# Second-order perturbation theory made rigorous with dressed annihilators: 8 electrons in 6 orbitals of the guanidinium ion

The guanidinium ion (CH₆N₃⁺, SMILES NC(N)=[NH2+], with its heavy atoms numbered from the left). Bond lengths in Å: N1–C, C–N4 1.33; N1–H5, N1–H6 1.01. We keep 8 electrons in 6 localized RHF/6-31G* orbitals, and freeze the other 24. Filled in the mean field: 1 = σ(N1–H5), 2 = σ(N1–H6), 3 = π(N1–C), 4 = π(C–N4). Empty: 5 = σ*(N1–H5), 6 = σ*(N1–H6).

H = Σ h_pq E_pq + ½ Σ (pq|rs) (E_pq E_rs − δ_qr E_ps), where E_pq = a†_p↑ a_q↑ + a†_p↓ a_q↓. It is defined by these rounded integrals, in units of 10 millihartree, with h_pq = h_qp and (pq|rs) = (qp|rs) = (rs|pq). Any others are zero.
h11 = −427, h22 = −421, h33 = −384, h44 = −263, h55 = −305, h66 = −300, h12 = −19, h15 = −54, h25 = −2, h26 = −56, h34 = −1, h56 = 3
(11|11) = 78, (11|22) = 48, (11|33) = 54, (11|44) = 22, (11|55) = 69, (11|66) = 45, (22|22) = 78, (22|33) = 54, (22|44) = 20, (22|55) = 45, (22|66) = 69, (33|33) = 60, (33|44) = 25, (33|55) = 48, (33|66) = 48, (44|44) = 60, (44|55) = 21, (44|66) = 19, (55|55) = 68, (55|66) = 41, (66|66) = 68
(12|12) = 2, (13|13) = 4, (15|15) = 17, (16|16) = 2, (23|23) = 4, (25|25) = 2, (26|26) = 17, (34|34) = 1, (35|35) = 2, (36|36) = 2, (56|56) = 2
(11|12) = 2, (11|15) = 6, (11|25) = 3, (11|26) = 12, (11|34) = −1, (11|56) = −1, (22|12) = 2, (22|15) = 12, (22|16) = 3, (22|26) = 6, (22|34) = −1, (22|56) = −1, (33|12) = 1, (33|15) = 13, (33|26) = 13, (33|34) = −1, (33|56) = −2, (44|12) = −1, (44|15) = 1, (44|16) = −1, (44|26) = 3, (44|34) = −1, (44|56) = −1, (55|12) = 1, (55|16) = −1, (55|25) = 2, (55|26) = 11, (55|34) = −1, (55|56) = −1, (66|12) = 1, (66|15) = 11, (66|16) = 2, (66|25) = −1, (66|34) = −1, (66|56) = −1
(12|15) = 1, (12|16) = 2, (12|25) = 2, (12|26) = 1, (12|56) = 1, (13|23) = 2, (13|35) = 2, (13|36) = 1, (15|25) = −1, (15|26) = 5, (15|56) = −1, (16|25) = 1, (16|26) = −1, (16|56) = 2, (23|35) = 1, (23|36) = 2, (25|56) = 2, (26|56) = −1, (35|36) = 1

Proved bounds are rounded outwards, and the gaps between them come from the printed numbers. Means, estimates and other approximate numbers below are rounded one at a time, so a list of them can miss its exact total in the last digit, and one that shows as zero may just be small.

The aim is to bound the lowest energy E of 8 electrons from below. The plan, which follows Hastings, is to square operators that annihilate the ground state to first order in the repulsion. Write E12 for E_pq with p = 1 and q = 2, n1 = E11, T12 = E12 + E21, a1 = a_1↑ and |A|² = A†A.

## Normal order about the mean field

The mean-field determinant Φ = |222200⟩ has the energy −1844, which is worked out below. Let i and j run over its filled orbitals and a and b over its empty ones, and count holes and excited electrons by x1 = 2 − n1, x2 = 2 − n2, x3 = 2 − n3, x4 = 2 − n4, x5 = n5 and x6 = n6. Then
H = −1844 + F + V + V† + W,
where V = ½ Σ (ia|jb) E_ai E_bj excites two electrons:
V = 8.5 E51² − E51E52 + 5 E51E62 + E61² + E61E52 − E61E62 + E52² + 8.5 E62² + E53² + E53E63 + E63²
W is the rest of the repulsion, written with operators X_pq (p ≤ q) that give zero on Φ: the de-excitations E_ia, the T_ij and T_ab, and δn_p, which is n_p less its value in Φ. It is Σ (pq|rs) X_pq† X_rs, with a factor ½ on each term in which neither X is a de-excitation. That leaves a one-electron operator F. It is the Fock operator, measured from Φ,
107 x1 + 105 x2 + 67 x3 + 70 x4 + 40 x5 + 41 x6 − 17 T12 + 2 T16 + 2 T25 + 2 T26 − 7 T34 − 8 T56
less the self-repulsion that W gives to a single hole or excited electron, which is ½ Σ_k (ik|kj) or ½ Σ_c (ac|cb), summed over the orbitals on its own side:
F = 65 x1 + 63 x2 + 32.5 x3 + 39.5 x4 + 5 x5 + 6 x6 − 14 T12 + 2 T16 + 2 T25 + 2 T26 − 8 T34 − 7 T56

## A trial state

H is small enough to diagonalize numerically, so we use the ground state and its energy to choose a short trial state, allowing up to seven configurations and 26 determinants in all. For an upper bound, mix these configurations, where |2↑220↓⟩ means a†_1↑ a†_1↓ a†_2↑ a†_3↑ a†_3↓ a†_4↑ a†_4↓ a†_6↓ acting on the vacuum, and so on:
φ1 = |222200⟩
φ2 = |202202⟩
φ3 = |022220⟩
φ4 = |↑↑22↓↓⟩ + |↑↓22↑↓⟩ − 2|↑↓22↓↑⟩ − 2|↓↑22↑↓⟩ + |↓↑22↓↑⟩ + |↓↓22↑↑⟩
φ5 = |2↑220↓⟩ − |2↓220↑⟩
φ6 = |2↑22↓0⟩ − |2↓22↑0⟩
φ7 = |↑2220↓⟩ − |↓2220↑⟩
The determinant |222200⟩ has the energy −2·427 − 2·421 − 2·384 − 2·263 + 78 + 78 + 60 + 60 + 4·48 + 4·54 + 4·22 + 4·54 + 4·20 + 4·25 − 2·2 − 2·4 − 2·4 − 2·1 = −1844. By the Slater–Condon rules, the lower triangle of ⟨φi|H + 1844|φj⟩ is
φ1: 0
φ2: 17, 196
φ3: 17, 0, 198
φ4: −30, −24, −24, 2484
φ5: 4, −8, 0, 6, 222
φ6: 4, −2, −2, 12, −14, 208
φ7: 4, −2, −2, 12, 28, 2, 214
Take ψ = 100 φ1 − 9 φ2 − 8 φ3 + φ4 − 2 φ5 − 2 φ6 − 2 φ7. Then ⟨ψ|H + 1844|ψ⟩ = −34728 and ⟨ψ|ψ⟩ = 10181, so E ≤ −1844 − 34728/10181 ≤ −1847.41.

For comparison, second-order perturbation theory lowers the energy by Σ (ia|jb)(2 (ia|jb) − (ib|ja))/(ε_a + ε_b − ε_i − ε_j). With the diagonal of the Fock matrix as ε, and one term for each set of orbitals, that is 289/294 + 2/292 + 84/293 + 4/296 + 2/294 + 4/290 + 289/292 + 4/214 + 2/215 + 4/216 ≈ 2.35. It is an estimate, and not a bound in either direction.

## Dropping the rest of the repulsion

W gives zero on Φ, so dropping it costs nothing at first order. But it has to be nonnegative, and the factor ½, or the rounding of the integrals, can spoil that. Here T12² has the coefficient 1, |E16|² has 2 and each of their cross terms 2, whose square is more than the product. Add a little of some |X|², and pay for that out of F, using |E_ia|² ≤ x_i + x_a, δn_p² ≤ 2 x_p, and T_pq² ≤ 2 x_p + 2 x_q for two filled or two empty orbitals. Where W has some to spare, it can give to F instead, because an integer q has q² ≥ ±q. We tune these amounts numerically for the best bound, together with the weights of the squares in the next section.

Since the δn add up to zero, δn6 can be eliminated, and an exact Cholesky factorization of the coefficients then shows that
W + 2.1 δn3² + 1.8 δn4² + 0.9 δn5² + 0.7 δn6² + 1.3 T12² + 5|E16|² + 4.8|E25|² + 0.8 T56² − 3.2(δn1 + δn5)² ≥ 0.
Use (δn1 + δn5)² ≥ −x1 + x5. The terms after W are at most 10.8 x1 + 7.4 x2 + 4.2 x3 + 3.6 x4 + 5 x5 + 8 x6, which comes out of F.

## Dressing the annihilators

To first order the ground state is (1 − ½ Σ t_iajb E_ai E_bj) Φ, for some amplitudes t. To that order it is annihilated by a_a + θ_a and by a_i† + θ_i, where
θ_a = Σ t_iajb a_i E_bj (summed over i, j, b) and θ_i = −Σ t_iajb a_a† E_bj (summed over a, j, b).
Square each of these with a weight w_p, and add its partner w_p |θ_p†|², and the same for spin down. The squares contain w_p x_p, which comes out of F. Their cross terms add up to exactly V + V† if
t_iajb = (ia|jb)/(w_i + w_a + w_j + w_b).
What remains is the anticommutator w_p (θ†θ + θθ†), in which the partner has cancelled the terms with six fermion operators. To bound it, expand θ = Σ c_m m, where each m is a different product of three operators that create holes or excited electrons. Each m†m + mm† is at most 1. If m and m′ have no factor in common, m† anticommutes with m′. If they share one or two factors, their cross terms are at most ½ |c c′| or |c c′| times the number of holes and excited electrons in the spin orbitals that they don't share.

The constants add up to the second-order formula with w_a in place of ε_a and −w_i in place of ε_i, so the weights should be as large as F allows. Its coefficients of x, after paying for W, are (54.2, 55.6, 28.3, 35.9, 0, −2). There are as many holes as excited electrons, so a chemical potential can move any amount from one side to the other. Only the sums w_i + w_a matter, and the tightest limit is about w3 + w6 ≤ 26.3. It can be worth exceeding a limit, but then the leftover one-electron operator goes negative, and that is paid for below. To avoid that, some must also be kept back for the cross terms, and a term b T_pq between two filled or two empty orbitals needs the amounts kept back from them to have a product of about b² or more. We alternate between tuning and adjusting what is kept back for the cross terms, and stop after three adjustments. Tuning the weights numerically, together with the changes to W, gives
w1 = 27, w2 = 21, w3 = 12, w4 = 0, w5 = 0.1, w6 = 2.9
The second-order formula then gives 289/54.2 + 2/48.2 + 84/51 + 4/59.8 + 2/53.8 + 4/42.2 + 289/47.8 + 4/24.2 + 2/27 + 4/29.8 ≈ 13.64.
With Σ for the sum over the two spins, and rounding up,
θ1 = −(17/54.2) a5†E51 + (1/48.2) a5†E52 − (5/51) a5†E62 − (2/59.8) a6†E61 − (1/51) a6†E52 + (1/53.8) a6†E62
27 Σ (θ1†θ1 + θ1θ1†) ≤ 6.29 + 1.12 x1 + 1.45 x2 + 1.48 x5 + 1.64 x6
θ2 = (1/48.2) a5†E51 − (1/51) a5†E61 − (2/42.2) a5†E52 − (5/51) a6†E51 + (1/53.8) a6†E61 − (17/47.8) a6†E62
21 Σ (θ2†θ2 + θ2θ2†) ≤ 6.12 + 1.25 x1 + 0.99 x2 + 1.53 x5 + 1.4 x6
θ3 = −(2/24.2) a5†E53 − (1/27) a5†E63 − (1/27) a6†E53 − (2/29.8) a6†E63
12 Σ (θ3†θ3 + θ3θ3†) ≤ 0.34 + 0.22 x5 + 0.22 x6
θ5 = (17/54.2) a1E51 − (1/48.2) a1E52 + (5/51) a1E62 − (1/48.2) a2E51 + (1/51) a2E61 + (2/42.2) a2E52 + (2/24.2) a3E53 + (1/27) a3E63
0.1 Σ (θ5†θ5 + θ5θ5†) ≤ 0.03 + 0.02 x1 + 0.01 x2 + 0.01 x3 + 0.01 x5 + 0.01 x6
θ6 = (2/59.8) a1E61 + (1/51) a1E52 − (1/53.8) a1E62 + (5/51) a2E51 − (1/53.8) a2E61 + (17/47.8) a2E62 + (1/27) a3E53 + (2/29.8) a3E63
2.9 Σ (θ6†θ6 + θ6θ6†) ≤ 0.88 + 0.24 x1 + 0.29 x2 + 0.1 x3 + 0.16 x5 + 0.13 x6

Subtracting all this leaves the one-electron operator
24.57 x1 + 31.86 x2 + 16.19 x3 + 35.9 x4 − 3.5 x5 − 8.3 x6 − 14 T12 + 2 T16 + 2 T25 + 2 T26 − 8 T34 − 7 T56
It is zero in Φ. Filling the lowest eigenvectors of its matrix, with their eigenvalues bounded in exact arithmetic, shows that it is never below −1.22. Hence
E ≥ −1844 − 6.29 − 6.12 − 0.34 − 0.03 − 0.88 − 1.22 = −1858.88

The lower bound is at most 11.47 below the upper bound. Evaluating each nonnegative part in ψ shows where that slack lies.

| part | slack |
| --- | --- |
| the squares of the dressed operators | 8.08 |
| their partners | 0.10 |
| the bounds on the anticommutators | 0.25 |
| the dropped W, and the bounds on the terms added to it | 1.51 |
| the leftover one-electron operator | 1.52 |
| rounding of the total and of the rows above | 0.01 |

We also tried keeping parts of |E15|² and |E26|² back from W and dressing them too, but that raised the bound by only about 0.22, so we stay with the simpler proof. For such a try we roughly estimate each de-excitation's gain, and take up to four, in the order of their orbitals, from those whose estimates are over 8% of the largest.

## Result

So −1858.88 ≤ E ≤ −1847.41 is proved for this Hamiltonian. The window is 11.47 wide (about 115 millihartree), against the 3.41 by which the upper bound lies below the mean-field determinant. Diagonalizing in floating point gives E ≈ −1847.61, which isn't part of the proof.

# The same method for 6 electrons in 6 orbitals of ZnCH₃⁻ with its Zn–C bond stretched to 2.75 Å

ZnCH₃⁻, with its Zn–C bond stretched from 2.01 to 2.75 Å. Its heavy atoms lie along y. We keep 6 electrons in 6 localized RHF/def2-SVP orbitals, and freeze the other 34. Filled in the mean field: 1 = dxy(Zn), 2 = dyz(Zn), 3 = s(Zn). Empty: 4 = px(Zn), 5 = pz(Zn), 6 = σ*(Zn–C).

H = Σ h_pq E_pq + ½ Σ (pq|rs) (E_pq E_rs − δ_qr E_ps), where E_pq = a†_p↑ a_q↑ + a†_p↓ a_q↓. It is defined by these rounded integrals, in units of 10 millihartree, with h_pq = h_qp and (pq|rs) = (qp|rs) = (rs|pq). Any others are zero.
h11 = −451, h22 = −451, h33 = −187, h44 = −177, h55 = −177, h66 = −150, h36 = −5
(11|11) = 114, (11|22) = 105, (11|33) = 38, (11|44) = 42, (11|55) = 40, (11|66) = 38, (22|22) = 114, (22|33) = 38, (22|44) = 40, (22|55) = 42, (22|66) = 38, (33|33) = 29, (33|44) = 30, (33|55) = 30, (33|66) = 27, (44|44) = 36, (44|55) = 31, (44|66) = 29, (55|55) = 36, (55|66) = 29, (66|66) = 34
(12|12) = 4, (13|13) = 1, (14|14) = 1, (16|16) = 1, (23|23) = 1, (25|25) = 1, (26|26) = 1, (34|34) = 7, (35|35) = 7, (36|36) = 4, (45|45) = 2, (46|46) = 2, (56|56) = 2
(11|36) = 2, (22|36) = 2, (33|14) = −1, (33|25) = −1, (33|36) = −1, (44|36) = 1, (55|36) = 1, (66|14) = 1, (66|25) = 1, (66|36) = 3
(12|45) = 1, (13|46) = 1, (14|25) = 1, (14|36) = 1, (16|34) = 1, (16|46) = 1, (23|56) = 1, (25|36) = 1, (26|35) = 1, (26|56) = 1, (34|46) = 1, (35|56) = 1

The aim is to bound the lowest energy E of 6 electrons from below.

## Normal order about the mean field

The mean-field determinant Φ = |222000⟩ has the energy −1209, which is worked out below. Let i and j run over its filled orbitals and a and b over its empty ones, and count holes and excited electrons by x1 = 2 − n1, x2 = 2 − n2, x3 = 2 − n3, x4 = n4, x5 = n5 and x6 = n6. Then
H = −1209 + F + V + V† + W,
where V = ½ Σ (ia|jb) E_ai E_bj excites two electrons:
V = 0.5 E41² + E41E52 + E41E63 + 0.5 E61² + E61E43 + 0.5 E52² + E52E63 + 0.5 E62² + E62E53 + 3.5 E43² + 3.5 E53² + 2 E63²
W is the rest of the repulsion, written with operators X_pq (p ≤ q) that give zero on Φ: the de-excitations E_ia, the T_ij and T_ab, and δn_p, which is n_p less its value in Φ. That leaves a one-electron operator F. It is the Fock operator, measured from Φ,
56 x1 + 56 x2 + 8 x3 + 39 x4 + 39 x5 + 50 x6 − 2 T14 − 2 T25 + 2 T36
less the self-repulsion that W gives to a single hole or excited electron, which is ½ Σ_k (ik|kj) or ½ Σ_c (ac|cb), summed over the orbitals on its own side:
F = −3.5 x1 − 3.5 x2 − 7.5 x3 + 19 x4 + 19 x5 + 31 x6 − 2 T14 − 2 T25 + 2 T36

## A trial state

H is small enough to diagonalize numerically, so we use the ground state and its energy to choose a short trial state, allowing up to seven configurations and 26 determinants in all. For an upper bound, mix these configurations, where |2↑20↓0⟩ means a†_1↑ a†_1↓ a†_2↑ a†_3↑ a†_3↓ a†_5↓ acting on the vacuum, and so on:
φ1 = |222000⟩
φ2 = |220200⟩ + |220020⟩
φ3 = |2↑20↓0⟩ − |2↓20↑0⟩ + |↑22↓00⟩ − |↓22↑00⟩
φ4 = |22↑00↓⟩ − |22↓00↑⟩
φ5 = |220002⟩
φ6 = |2↑↓0↑↓⟩ − |2↑↓0↓↑⟩ − |2↓↑0↑↓⟩ + |2↓↑0↓↑⟩ + |↑2↓↑0↓⟩ − |↑2↓↓0↑⟩ − |↓2↑↑0↓⟩ + |↓2↑↓0↑⟩
The determinant |222000⟩ has the energy −2·451 − 2·451 − 2·187 + 114 + 114 + 29 + 4·105 + 4·38 + 4·38 − 2·4 − 2·1 − 2·1 = −1209. By the Slater–Condon rules, the lower triangle of ⟨φi|H + 1209|φj⟩ is
φ1: 0
φ2: 14, 110
φ3: −8, 0, 224
φ4: 4, 4, 4, 78
φ5: 4, 4, 0, 12, 79
φ6: −8, 4, −8, −4, 4, 736
Take ψ = 100 φ1 − 12 φ2 + 4 φ3 − 4 φ4 − 4 φ5 + φ6. Then ⟨ψ|H + 1209|ψ⟩ = −24464 and ⟨ψ|ψ⟩ = 10408, so E ≤ −1209 − 24464/10408 ≤ −1211.35.

For comparison, second-order perturbation theory lowers the energy by Σ (ia|jb)(2 (ia|jb) − (ib|ja))/(ε_a + ε_b − ε_i − ε_j). With the diagonal of the Fock matrix as ε, and one term for each set of orbitals, that is 1/190 + 4/190 + 4/153 + 1/212 + 1/190 + 4/153 + 1/212 + 49/94 + 49/94 + 16/116 ≈ 1.27.

## Dropping the rest of the repulsion

W gives zero on Φ, so dropping it costs nothing at first order. But it has to be nonnegative, and the factor ½, or the rounding of the integrals, can spoil that. Add a little of some |X|², and pay for that out of F, using |E_ia|² ≤ x_i + x_a, δn_p² ≤ 2 x_p, and T_pq² ≤ 2 x_p + 2 x_q for two filled or two empty orbitals. Where W has some to spare, it can give to F instead, because an integer q has q² ≥ ±q.

Since the δn add up to zero, δn6 can be eliminated, and an exact Cholesky factorization of the coefficients then shows that
W + 1.6 δn3² + 1.2|E16|² + 1.2|E26|² − 2.2 δn1² − 2.2 δn2² − 2 δn4² − 2 δn5² ≥ 0.
The terms after W are at most −x1 − x2 + 3.2 x3 − 2 x4 − 2 x5 + 2.4 x6, which comes out of F.

## Dressing the annihilators

The constants add up to the second-order formula with w_a in place of ε_a and −w_i in place of ε_i, so the weights should be as large as F allows. Its coefficients of x, after paying for W, are (−2.5, −2.5, −10.7, 21, 21, 28.6). Only the sums w_i + w_a matter, and the tightest limit is about w3 + w4 ≤ 10.3. It can be worth exceeding a limit, but then the leftover one-electron operator goes negative, and that is paid for below. Tuning the weights numerically, together with the changes to W, gives
w1 = 3, w2 = 3, w3 = 4.7, w4 = 3, w5 = 3, w6 = 4.6
The second-order formula then gives 1/12 + 4/12 + 4/15.3 + 1/15.2 + 1/12 + 4/15.3 + 1/15.2 + 49/15.4 + 49/15.4 + 16/18.6 ≈ 8.38.
With Σ for the sum over the two spins, and rounding up,
θ1 = −(1/12) a4†E41 − (1/12) a4†E52 − (1/15.3) a4†E63 − (1/15.2) a6†E61 − (1/15.3) a6†E43
3 Σ (θ1†θ1 + θ1θ1†) ≤ 0.21 + 0.06 x1 + 0.06 x2 + 0.05 x3 + 0.08 x4 + 0.06 x5 + 0.08 x6
θ2 = −(1/12) a5†E41 − (1/12) a5†E52 − (1/15.3) a5†E63 − (1/15.2) a6†E62 − (1/15.3) a6†E53
3 Σ (θ2†θ2 + θ2θ2†) ≤ 0.21 + 0.06 x1 + 0.06 x2 + 0.05 x3 + 0.06 x4 + 0.08 x5 + 0.08 x6
θ3 = −(1/15.3) a4†E61 − (7/15.4) a4†E43 − (1/15.3) a5†E62 − (7/15.4) a5†E53 − (1/15.3) a6†E41 − (1/15.3) a6†E52 − (4/18.6) a6†E63
4.7 Σ (θ3†θ3 + θ3θ3†) ≤ 4.48 + 0.23 x1 + 0.23 x2 + 0.42 x3 + 1.68 x4 + 1.68 x5 + 1.38 x6
θ4 = (1/12) a1E41 + (1/12) a1E52 + (1/15.3) a1E63 + (1/15.3) a3E61 + (7/15.4) a3E43
3 Σ (θ4†θ4 + θ4θ4†) ≤ 1.42 + 0.26 x1 + 0.06 x2 + 0.25 x3 + 0.13 x4 + 0.06 x5 + 0.13 x6
θ5 = (1/12) a2E41 + (1/12) a2E52 + (1/15.3) a2E63 + (1/15.3) a3E62 + (7/15.4) a3E53
3 Σ (θ5†θ5 + θ5θ5†) ≤ 1.42 + 0.06 x1 + 0.26 x2 + 0.25 x3 + 0.06 x4 + 0.13 x5 + 0.13 x6
θ6 = (1/15.2) a1E61 + (1/15.3) a1E43 + (1/15.2) a2E62 + (1/15.3) a2E53 + (1/15.3) a3E41 + (1/15.3) a3E52 + (4/18.6) a3E63
4.6 Σ (θ6†θ6 + θ6θ6†) ≤ 0.67 + 0.21 x1 + 0.21 x2 + 0.34 x3 + 0.11 x4 + 0.11 x5 + 0.17 x6

Subtracting all this leaves the one-electron operator
−6.38 x1 − 6.38 x2 − 16.76 x3 + 15.88 x4 + 15.88 x5 + 22.03 x6 − 2 T14 − 2 T25 + 2 T36
It is zero in Φ. Filling the lowest eigenvectors of its matrix, with their eigenvalues bounded in exact arithmetic, shows that it is never below −2.97. Hence
E ≥ −1209 − 0.21 − 0.21 − 4.48 − 1.42 − 1.42 − 0.67 − 2.97 = −1220.38

The lower bound is at most 9.03 below the upper bound.

| part | slack |
| --- | --- |
| the squares of the dressed operators | 4.94 |
| their partners | 0.17 |
| the bounds on the anticommutators | 0.38 |
| the dropped W, and the bounds on the terms added to it | 1.44 |
| the leftover one-electron operator | 2.10 |

## Dressing the de-excitations too

The squares would vanish on the ground state, to first order, if their amplitudes were right. But moving the pair from 3 to 4 has t ≈ 0.45, against 0.12 in ψ, because its denominator is too small. The dropped W contains (ia|ia) |E_ia|², which repels the state in which both electrons have moved from i to a. So keep a part k |E_ia|² back from W, and dress it as well. Between the occupations (2, 0) and (0, 2) of i and a, |E_ia|² + t (E_ai² + E_ia²) + 2t² is at least the square 2 (t, 1)ᵀ(t, 1), and elsewhere it is nonnegative. That adds 2k to the denominator D = 2 w_i + 2 w_a of this one amplitude. If all of K = (ia|ia) could be kept, the gain would be K²/D − K²/(D + 2K).

| i → a | K | D | estimated gain |
| --- | --- | --- | --- |
| 1 → 4 | 1 | 12 | 0.01 |
| 1 → 6 | 1 | 15.2 | 0.01 |
| 2 → 5 | 1 | 12 | 0.01 |
| 2 → 6 | 1 | 15.2 | 0.01 |
| 3 → 4 | 7 | 15.4 | 1.52 |
| 3 → 5 | 7 | 15.4 | 1.52 |
| 3 → 6 | 4 | 18.6 | 0.26 |

But the more is kept, the more it costs to keep the rest of W nonnegative. In this step we consider only the de-excitations whose estimated gains are over 8% of the largest, and at most the first four of those. Try it for 3 → 4, 3 → 5 and 3 → 6. Tuning everything again keeps little or nothing for 3 → 6, so leave that one out and tune once more. That gives k = 5.9 for 3 → 4 and k = 5.9 for 3 → 5.

Since the δn add up to zero, δn6 can be eliminated, and an exact Cholesky factorization of the coefficients then shows that
W − 5.9|E34|² − 5.9|E35|² + 1.6 δn3² + 0.6 T46² + 0.6 T56² − 3 δn1² − 3 δn2² − 1.8 δn4² − 1.8 δn5² ≥ 0.
Apart from those kept back, the terms after W are at most −3 x1 − 3 x2 + 3.2 x3 − 0.6 x4 − 0.6 x5 + 2.4 x6, which comes out of F.

The weights from the same tuning are
w1 = 3.2, w2 = 3.2, w3 = 4.4, w4 = 3.2, w5 = 3.2, w6 = 4.8
for which the second-order formula gives 1/12.8 + 4/12.8 + 4/15.6 + 1/16 + 1/12.8 + 4/15.6 + 1/16 + 49/27 + 49/27 + 16/18.4 ≈ 5.61.
With the new denominators in the θ,
3.2 Σ (θ1†θ1 + θ1θ1†) ≤ 0.2 + 0.05 x1 + 0.06 x2 + 0.05 x3 + 0.08 x4 + 0.06 x5 + 0.08 x6
3.2 Σ (θ2†θ2 + θ2θ2†) ≤ 0.2 + 0.06 x1 + 0.05 x2 + 0.05 x3 + 0.06 x4 + 0.08 x5 + 0.08 x6
4.4 Σ (θ3†θ3 + θ3θ3†) ≤ 1.75 + 0.16 x1 + 0.16 x2 + 0.27 x3 + 0.72 x4 + 0.72 x5 + 0.81 x6
3.2 Σ (θ4†θ4 + θ4θ4†) ≤ 0.6 + 0.17 x1 + 0.06 x2 + 0.17 x3 + 0.09 x4 + 0.06 x5 + 0.09 x6
3.2 Σ (θ5†θ5 + θ5θ5†) ≤ 0.6 + 0.06 x1 + 0.17 x2 + 0.17 x3 + 0.06 x4 + 0.09 x5 + 0.09 x6
4.8 Σ (θ6†θ6 + θ6θ6†) ≤ 0.69 + 0.21 x1 + 0.21 x2 + 0.35 x3 + 0.11 x4 + 0.11 x5 + 0.18 x6
5.9 (|E34|² + (7/27)(E43² + E34²)) ≥ −0.8
5.9 (|E35|² + (7/27)(E53² + E35²)) ≥ −0.8

Subtracting all this leaves the one-electron operator
−4.41 x1 − 4.41 x2 − 16.16 x3 + 15.28 x4 + 15.28 x5 + 22.47 x6 − 2 T14 − 2 T25 + 2 T36
It is zero in Φ. Filling the lowest eigenvectors of its matrix, with their eigenvalues bounded in exact arithmetic, shows that it is never below −2.59. Hence
E ≥ −1209 − 0.2 − 0.2 − 1.75 − 0.6 − 0.6 − 0.69 − 0.8 − 0.8 − 2.59 = −1217.23

The lower bound is at most 5.88 below the upper bound.

| part | slack |
| --- | --- |
| the squares of the dressed operators | 2.14 |
| their partners | 0.06 |
| the bounds on the anticommutators | 0.24 |
| the dressed E34 | 0.26 |
| the dressed E35 | 0.26 |
| the dropped W, and the bounds on the terms added to it | 1.18 |
| the leftover one-electron operator | 1.74 |

## Result

So −1217.23 ≤ E ≤ −1211.35 is proved for this Hamiltonian. The window is 5.88 wide (about 59 millihartree), against the 2.35 by which the upper bound lies below the mean-field determinant. Diagonalizing in floating point gives E ≈ −1211.40, which isn't part of the proof.

# The same method for 6 electrons in 6 orbitals of ZnCH₃⁻ with its Zn–C bond stretched to 4.70 Å

ZnCH₃⁻, with its Zn–C bond stretched from 2.01 to 4.70 Å. Its heavy atoms lie along y. We keep 6 electrons in 6 localized RHF/def2-SVP orbitals, and freeze the other 34. Filled in the mean field: 1 = dxy(Zn), 2 = dyz(Zn), 3 = s(Zn). Empty: 4 = px(Zn), 5 = pz(Zn), 6 = py(Zn).

H = Σ h_pq E_pq + ½ Σ (pq|rs) (E_pq E_rs − δ_qr E_ps), where E_pq = a†_p↑ a_q↑ + a†_p↓ a_q↓. It is defined by these rounded integrals, in units of 10 millihartree, with h_pq = h_qp and (pq|rs) = (qp|rs) = (rs|pq). Any others are zero.
h11 = −464, h22 = −464, h33 = −208, h44 = −190, h55 = −190, h66 = −187
(11|11) = 114, (11|22) = 105, (11|33) = 40, (11|44) = 42, (11|55) = 41, (11|66) = 41, (22|22) = 114, (22|33) = 40, (22|44) = 41, (22|55) = 42, (22|66) = 41, (33|33) = 31, (33|44) = 32, (33|55) = 32, (33|66) = 31, (44|44) = 36, (44|55) = 32, (44|66) = 31, (55|55) = 36, (55|66) = 31, (66|66) = 35
(12|12) = 4, (13|13) = 1, (14|14) = 1, (16|16) = 1, (23|23) = 1, (25|25) = 1, (26|26) = 1, (34|34) = 7, (35|35) = 7, (36|36) = 7, (45|45) = 2, (46|46) = 2, (56|56) = 2
(33|36) = −1, (66|36) = 1
(12|45) = 1, (13|46) = 1, (14|25) = 1, (14|36) = 2, (16|34) = 2, (23|56) = 1, (25|36) = 2, (26|35) = 2

The aim is to bound the lowest energy E of 6 electrons from below.

## Normal order about the mean field

The mean-field determinant Φ = |222000⟩ has the energy −1285, which is worked out below. Let i and j run over its filled orbitals and a and b over its empty ones, and count holes and excited electrons by x1 = 2 − n1, x2 = 2 − n2, x3 = 2 − n3, x4 = n4, x5 = n5 and x6 = n6. Then
H = −1285 + F + V + V† + W,
where V = ½ Σ (ia|jb) E_ai E_bj excites two electrons:
V = 0.5 E41² + E41E52 + 2 E41E63 + 0.5 E61² + 2 E61E43 + 0.5 E52² + 2 E52E63 + 0.5 E62² + 2 E62E53 + 3.5 E43² + 3.5 E53² + 3.5 E63²
W is the rest of the repulsion, written with operators X_pq (p ≤ q) that give zero on Φ: the de-excitations E_ia, the T_ij and T_ab, and δn_p, which is n_p less its value in Φ. That leaves a one-electron operator F. It is the Fock operator, measured from Φ,
65 x1 + 65 x2 + 19 x3 + 32 x4 + 32 x5 + 30 x6 − T36
less the self-repulsion that W gives to a single hole or excited electron, which is ½ Σ_k (ik|kj) or ½ Σ_c (ac|cb), summed over the orbitals on its own side:
F = 5.5 x1 + 5.5 x2 + 2.5 x3 + 12 x4 + 12 x5 + 10.5 x6 − T36

## A trial state

H is small enough to diagonalize numerically, so we use the ground state and its energy to choose a short trial state, allowing up to seven configurations and 26 determinants in all. For an upper bound, mix these configurations, where |2↑↓0↑↓⟩ means a†_1↑ a†_1↓ a†_2↑ a†_3↓ a†_5↑ a†_6↓ acting on the vacuum, and so on:
φ1 = |222000⟩
φ2 = |220200⟩ + |220020⟩
φ3 = |220002⟩
φ4 = |2↑↓0↑↓⟩ − |2↑↓0↓↑⟩ − |2↓↑0↑↓⟩ + |2↓↑0↓↑⟩ + |↑2↓↑0↓⟩ − |↑2↓↓0↑⟩ − |↓2↑↑0↓⟩ + |↓2↑↓0↑⟩
φ5 = |22↑00↓⟩ − |22↓00↑⟩
The determinant |222000⟩ has the energy −2·464 − 2·464 − 2·208 + 114 + 114 + 31 + 4·105 + 4·40 + 4·40 − 2·4 − 2·1 − 2·1 = −1285. By the Slater–Condon rules, the lower triangle of ⟨φi|H + 1285|φj⟩ is
φ1: 0
φ2: 14, 114
φ3: 7, 4, 54
φ4: −16, 0, 0, 652
φ5: −2, 0, 2, 0, 64
Take ψ = 100 φ1 − 11 φ2 − 12 φ3 + 2 φ4 + 3 φ5. Then ⟨ψ|H + 1285|ψ⟩ = −29534 and ⟨ψ|ψ⟩ = 10436, so E ≤ −1285 − 29534/10436 ≤ −1287.83.

For comparison, second-order perturbation theory lowers the energy by Σ (ia|jb)(2 (ia|jb) − (ib|ja))/(ε_a + ε_b − ε_i − ε_j). With the diagonal of the Fock matrix as ε, and one term for each set of orbitals, that is 1/194 + 4/194 + 16/146 + 1/190 + 1/194 + 16/146 + 1/190 + 49/102 + 49/102 + 49/98 ≈ 1.72.

## Dropping the rest of the repulsion

W gives zero on Φ, so dropping it costs nothing at first order. But it has to be nonnegative, and the factor ½, or the rounding of the integrals, can spoil that. Add a little of some |X|², and pay for that out of F, using |E_ia|² ≤ x_i + x_a, δn_p² ≤ 2 x_p, and T_pq² ≤ 2 x_p + 2 x_q for two filled or two empty orbitals. Where W has some to spare, it can give to F instead, because an integer q has q² ≥ ±q.

Since the δn add up to zero, δn6 can be eliminated, and an exact Cholesky factorization of the coefficients then shows that
W + 0.9 δn3² + 0.3|E14|² + 0.3|E25|² − 3.4 δn1² − 3.4 δn2² − 1.7 δn4² − 1.7 δn5² − 1.5 δn6² ≥ 0.
The terms after W are at most −3.1 x1 − 3.1 x2 + 1.8 x3 − 1.4 x4 − 1.4 x5 − 1.5 x6, which comes out of F.

## Dressing the annihilators

The constants add up to the second-order formula with w_a in place of ε_a and −w_i in place of ε_i, so the weights should be as large as F allows. Its coefficients of x, after paying for W, are (8.6, 8.6, 0.7, 13.4, 13.4, 12). Only the sums w_i + w_a matter, and the tightest limit is about w3 + w6 ≤ 12.7. It can be worth exceeding a limit, but then the leftover one-electron operator goes negative, and that is paid for below. Tuning the weights numerically, together with the changes to W, gives
w1 = 11, w2 = 11, w3 = 3.7, w4 = 7.5, w5 = 7.5, w6 = 3.7
The second-order formula then gives 1/37 + 4/37 + 16/25.9 + 1/29.4 + 1/37 + 16/25.9 + 1/29.4 + 49/22.4 + 49/22.4 + 49/14.8 ≈ 9.15.
With Σ for the sum over the two spins, and rounding up,
θ1 = −(1/37) a4†E41 − (1/37) a4†E52 − (2/25.9) a4†E63 − (1/29.4) a6†E61 − (2/25.9) a6†E43
11 Σ (θ1†θ1 + θ1θ1†) ≤ 0.34 + 0.06 x1 + 0.04 x2 + 0.08 x3 + 0.14 x4 + 0.04 x5 + 0.16 x6
θ2 = −(1/37) a5†E41 − (1/37) a5†E52 − (2/25.9) a5†E63 − (1/29.4) a6†E62 − (2/25.9) a6†E53
11 Σ (θ2†θ2 + θ2θ2†) ≤ 0.34 + 0.04 x1 + 0.06 x2 + 0.08 x3 + 0.04 x4 + 0.14 x5 + 0.16 x6
θ3 = −(2/25.9) a4†E61 − (7/22.4) a4†E43 − (2/25.9) a5†E62 − (7/22.4) a5†E53 − (2/25.9) a6†E41 − (2/25.9) a6†E52 − (7/14.8) a6†E63
3.7 Σ (θ3†θ3 + θ3θ3†) ≤ 3.28 + 0.25 x1 + 0.25 x2 + 0.45 x3 + 1.18 x4 + 1.18 x5 + 1.59 x6
θ4 = (1/37) a1E41 + (1/37) a1E52 + (2/25.9) a1E63 + (2/25.9) a3E61 + (7/22.4) a3E43
7.5 Σ (θ4†θ4 + θ4θ4†) ≤ 1.68 + 0.32 x1 + 0.03 x2 + 0.33 x3 + 0.21 x4 + 0.03 x5 + 0.22 x6
θ5 = (1/37) a2E41 + (1/37) a2E52 + (2/25.9) a2E63 + (2/25.9) a3E62 + (7/22.4) a3E53
7.5 Σ (θ5†θ5 + θ5θ5†) ≤ 1.68 + 0.03 x1 + 0.32 x2 + 0.33 x3 + 0.03 x4 + 0.21 x5 + 0.22 x6
θ6 = (1/29.4) a1E61 + (2/25.9) a1E43 + (1/29.4) a2E62 + (2/25.9) a2E53 + (2/25.9) a3E41 + (2/25.9) a3E52 + (7/14.8) a3E63
3.7 Σ (θ6†θ6 + θ6θ6†) ≤ 1.85 + 0.26 x1 + 0.26 x2 + 0.46 x3 + 0.17 x4 + 0.17 x5 + 0.29 x6

Subtracting all this leaves the one-electron operator
−3.36 x1 − 3.36 x2 − 4.73 x3 + 4.13 x4 + 4.13 x5 + 5.66 x6 − T36
It is zero in Φ. Filling the lowest eigenvectors of its matrix, with their eigenvalues bounded in exact arithmetic, shows that it is never below −1.28. Hence
E ≥ −1285 − 0.34 − 0.34 − 3.28 − 1.68 − 1.68 − 1.85 − 1.28 = −1295.45

The lower bound is at most 7.62 below the upper bound.

| part | slack |
| --- | --- |
| the squares of the dressed operators | 4.42 |
| their partners | 0.19 |
| the bounds on the anticommutators | 0.51 |
| the dropped W, and the bounds on the terms added to it | 1.31 |
| the leftover one-electron operator | 1.18 |
| rounding of the total and of the rows above | 0.01 |

## Dressing the de-excitations too

The squares would vanish on the ground state, to first order, if their amplitudes were right. But moving the pair from 3 to 6 has t ≈ 0.47, against 0.12 in ψ, because its denominator is too small. So keep a part k |E_ia|² back from W, and dress it as well.

| i → a | K | D | estimated gain |
| --- | --- | --- | --- |
| 1 → 4 | 1 | 37 | 0.00 |
| 1 → 6 | 1 | 29.4 | 0.00 |
| 2 → 5 | 1 | 37 | 0.00 |
| 2 → 6 | 1 | 29.4 | 0.00 |
| 3 → 4 | 7 | 22.4 | 0.84 |
| 3 → 5 | 7 | 22.4 | 0.84 |
| 3 → 6 | 7 | 14.8 | 1.61 |

Try it for 3 → 4, 3 → 5 and 3 → 6. Tuning everything again gives k = 3.2 for 3 → 4, k = 3.2 for 3 → 5 and k = 1.1 for 3 → 6.

Since the δn add up to zero, δn6 can be eliminated, and an exact Cholesky factorization of the coefficients then shows that
W − 3.2|E34|² − 3.2|E35|² − 1.1|E36|² + δn3² + 0.8|E14|² + 0.1|E16|² + 0.8|E25|² + 0.1|E26|² − 3.6 δn1² − 3.6 δn2² − 1.6 δn4² − 1.6 δn5² − 1.4 δn6² ≥ 0.
Apart from those kept back, the terms after W are at most −2.7 x1 − 2.7 x2 + 2 x3 − 0.8 x4 − 0.8 x5 − 1.2 x6, which comes out of F.

The weights from the same tuning are
w1 = 11, w2 = 11, w3 = 3.6, w4 = 7.3, w5 = 7.3, w6 = 3.6
for which the second-order formula gives 1/36.6 + 4/36.6 + 16/25.5 + 1/29.2 + 1/36.6 + 16/25.5 + 1/29.2 + 49/28.2 + 49/28.2 + 49/16.6 ≈ 7.91.
With the new denominators in the θ,
11 Σ (θ1†θ1 + θ1θ1†) ≤ 0.35 + 0.07 x1 + 0.04 x2 + 0.08 x3 + 0.14 x4 + 0.04 x5 + 0.16 x6
11 Σ (θ2†θ2 + θ2θ2†) ≤ 0.35 + 0.04 x1 + 0.07 x2 + 0.08 x3 + 0.04 x4 + 0.14 x5 + 0.16 x6
3.6 Σ (θ3†θ3 + θ3θ3†) ≤ 2.35 + 0.22 x1 + 0.22 x2 + 0.38 x3 + 0.84 x4 + 0.84 x5 + 1.18 x6
7.3 Σ (θ4†θ4 + θ4θ4†) ≤ 1.12 + 0.26 x1 + 0.03 x2 + 0.27 x3 + 0.17 x4 + 0.03 x5 + 0.18 x6
7.3 Σ (θ5†θ5 + θ5θ5†) ≤ 1.12 + 0.03 x1 + 0.26 x2 + 0.27 x3 + 0.03 x4 + 0.17 x5 + 0.18 x6
3.6 Σ (θ6†θ6 + θ6θ6†) ≤ 1.48 + 0.23 x1 + 0.23 x2 + 0.41 x3 + 0.16 x4 + 0.16 x5 + 0.26 x6
3.2 (|E34|² + (7/28.2)(E43² + E34²)) ≥ −0.4
3.2 (|E35|² + (7/28.2)(E53² + E35²)) ≥ −0.4
1.1 (|E36|² + (7/16.6)(E63² + E36²)) ≥ −0.4

Subtracting all this leaves the one-electron operator
−3.65 x1 − 3.65 x2 − 4.59 x3 + 4.12 x4 + 4.12 x5 + 5.98 x6 − T36
It is zero in Φ. Filling the lowest eigenvectors of its matrix, with their eigenvalues bounded in exact arithmetic, shows that it is never below −1.05. Hence
E ≥ −1285 − 0.35 − 0.35 − 2.35 − 1.12 − 1.12 − 1.48 − 0.4 − 0.4 − 0.4 − 1.05 = −1294.02

The lower bound is at most 6.19 below the upper bound.

| part | slack |
| --- | --- |
| the squares of the dressed operators | 2.97 |
| their partners | 0.13 |
| the bounds on the anticommutators | 0.43 |
| the dressed E34 | 0.14 |
| the dressed E35 | 0.14 |
| the dressed E36 | 0.22 |
| the dropped W, and the bounds on the terms added to it | 1.18 |
| the leftover one-electron operator | 0.97 |
| rounding of the total and of the rows above | 0.01 |

## Result

So −1294.02 ≤ E ≤ −1287.83 is proved for this Hamiltonian. The window is 6.19 wide (about 62 millihartree), against the 2.83 by which the upper bound lies below the mean-field determinant. Diagonalizing in floating point gives E ≈ −1287.88, which isn't part of the proof.